Second-order bounds on the dipole moment μ_z of sulfuric acid

Sulfuric acid, H₂O₄S, has the SMILES OS(=O)(=O)O, whose order numbers its heavy atoms. The conformer taken has these (x, y, z) in Å and their images under (x, y) → (−x, −y): O1 (1.10, −0.57, −0.56), S2 (0, 0, 0.45), O3 (0.62, 1.10, 1.12), H on O1 (0.87, −1.50, −0.78). Ĥ is the Coulomb Hamiltonian of 32 electrons (18 more are frozen) in 17 orbitals: 6a² 5b² 7a² 6b² 8a² 7b² 9a² 8b² 10a² 9b² 11a² 10b² 12a² 11b² 13a² 12b² of Hartree–Fock (RHF) in cc-pVDZ, and the lowest of the 6 virtual combinations closest to the STO-3G space. Its rounded integrals define a finite-basis problem, not the continuum one. Energies are in Eh, with totals counted from E(RHF) = −698.059 Eh. The Fock levels are 6a −1.574 (37% on S2), 5b −1.436, 7a −1.411, 6b −1.396, 8a −0.929 (24% on S2), 7b −0.828, 9a −0.749, 8b −0.733, 10a −0.697, 9b −0.639, 11a −0.626, 10b −0.573, 12a −0.556, 11b −0.524, 13a −0.521, 12b −0.502 and 14a 0.319 (40% on S2). Percentages are uncertified weights of orbitals on atoms and, below, of vectors in excitations i → a of the RHF determinant (only the largest are listed).

ψ is the lowest of 81 ¹A states (in C₂), and A is the dipole moment μ_z, Σqz over all charges q, about the centre of nuclear charge (in D). Operators are projected on these states. Enclose ⟨A⟩ in ψ with a width quadratic in the error of the trial states φ: the normalized Møller–Plesset wavefunctions through a given order. A sharp floor under the second level may be used. Bounds are rounded outwards. Widths are taken from the printed bounds; other table entries, intermediate steps and diagnostics use unrounded values.

As exceptions, shares of the width and ratios quoted in the text come from the printed numbers. The bound s on the sine of φ's angle to ψ is rounded up.

The one-electron matrix of A has the rounded eigenvalues −5.62, −5.42, −3.7, −3.66, −3.62, −3.5, −2.19, −1.82, 1.24, 1.97, 2.57, 3.71, 4.02, 4.22, 4.29, 5.63, 5.72, and the frozen electrons add −7.13. Filling the unrounded ones from either end with 16 pairs gives A₋ = −10.9 ≤ A ≤ A₊ = 11.8. The second ¹A level (95% 13a → 14a), rounded down, is β = 0.526. A verified Cholesky factorization of Ĥ − β plus a rank-one term proves that only ψ lies below it (this step needs the whole matrix, and is not timed below). Let E and a be the means in φ, r = (Ĥ − E)φ, σ = ‖r‖ and f = (A − a)φ. By Temple and Eckart, the sine of φ's angle to ψ is at most s = σ/√(σ² + (β − E)²).

For x ⊥ φ, subtracting [Ĥ, |x⟩⟨φ| − |φ⟩⟨x|] from A leaves ⟨A⟩ unchanged since ψ is an eigenstate (the hypervirial theorem). In φ, the mean becomes a′ = a − 2⟨r, x⟩ and the spread ρ = ‖f − Kx‖, where K is Ĥ − E projected off φ. Splitting ψ along and across φ then puts ⟨A⟩ between a′ ∓ 2sρ + s²(A∓ − a′ ∓ 2σ‖x‖), and solving Kx ≈ f removes the term linear in s.

Order 2 has E = −0.0116 and σ = 0.007666, so s = 0.007666/√(0.007666² + 0.5376²) ≈ 0.0143. It has a = −3.25982, ‖f‖ = 2.871 and ⟨r, f⟩ = 0.00437. On f, K has mean 0.67160 and root mean square 0.68830, so the best multiple is x = (0.67160/0.68830²) f = 1.42 f, with ρ = 2.871×√(1 − (0.67160/0.68830)²) ≈ 0.629. With x minimizing ρ among m vectors f, Kf, …:
m | ms | ρ | ‖x‖ | a′ | 2sρ | lower | upper
0 | – | 2.87 | 0 | −3.25982 | 0.0819 | −3.35 | −3.17
1 | 0.2 | 0.629 | 4.07 | −3.27220 | 0.0179 | −3.292 | −3.251
2 | 0.8 | 0.249 | 4.36 | −3.27394 | 0.00710 | −3.283 | −3.263
4 | 1 | 0.0584 | 4.44 | −3.27403 | 0.00166 | −3.2773 | −3.2692
8 | 2 | 0.00146 | 4.45 | −3.27391 | 4.18×10⁻⁵ | −3.2756 | −3.2707
16 | 3 | 8.05×10⁻⁷ | 4.45 | −3.27391 | 2.30×10⁻⁸ | −3.2755 | −3.2708

At m = 8 the bounds are −3.27391 − 4.18×10⁻⁵ − 0.000203×(7.63 + 0.068) and −3.27391 + 4.18×10⁻⁵ + 0.000203×(15.07 + 0.068). The two terms in ρ are then 1.7% of the width, against 91% at m = 0. The last x is 79% 12a → 14a and 12% 9a → 14a, and its largest contributions to a′ − a are −0.0051 (12a → 14a), −0.0020 (8a → 14a) and −0.0018 (9a → 14a).

Diagonalization gives −3.273946, from which these errors are counted. Each row uses the first m within 15% of its best width, and the last column divides its width by 0.0255, the distance from RHF's −3.2484 to the uncertified true −3.2739 (A₋ or A₊ marks a bound no better than that):
φ | dimension | σ | s | error of a | of the last a′ | width at m = 0 | m used | lower | upper | relative width
RHF | 1 | 0.154 | 0.281 | 0.026 | 0.0011 | 5.2 | 4 | −4.1 | −1.9 | 86
order 1 | 81 | 0.0290 | 0.0539 | 0.026 | 0.00013 | 0.70 | 8 | −3.297 | −3.229 | 2.7
order 2 | 81 | 0.00767 | 0.0143 | 0.014 | 3.2×10⁻⁵ | 0.18 | 8 | −3.2756 | −3.2707 | 0.19
order 3 | 81 | 0.00257 | 0.00479 | 0.0059 | 8.8×10⁻⁶ | 0.056 | 8 | −3.27413 | −3.27357 | 0.022
order 4 | 81 | 0.000990 | 0.00185 | 0.0024 | 2.1×10⁻⁶ | 0.023 | 8 | −3.273975 | −3.273887 | 0.0035

From order 1 to order 4, s falls 29-fold, the plain width 30-fold and the corrected one 770-fold. The RHF value, −3.2483539, is first excluded by order 2, and order 4 proves that correlation in this space lowers ⟨A⟩ by 0.025533 to 0.025622 D. ⟨A⟩ is negative, as RHF is the first to prove. Of the uncertified shift, −0.0255, changes of occupation (chiefly 8a −0.002, 10b −0.004, 12a −0.002 and 14a +0.013) supply 0.0092. The other −0.0347 is off-diagonal, A_pq times the density matrix, with its largest terms from 12a–14a (2×1.76×(−0.00200) ≈ −0.0070), 8a–14a (2×0.440×(−0.00661) ≈ −0.0058) and 10b–11b (2×1.95×0.00125 ≈ 0.0049).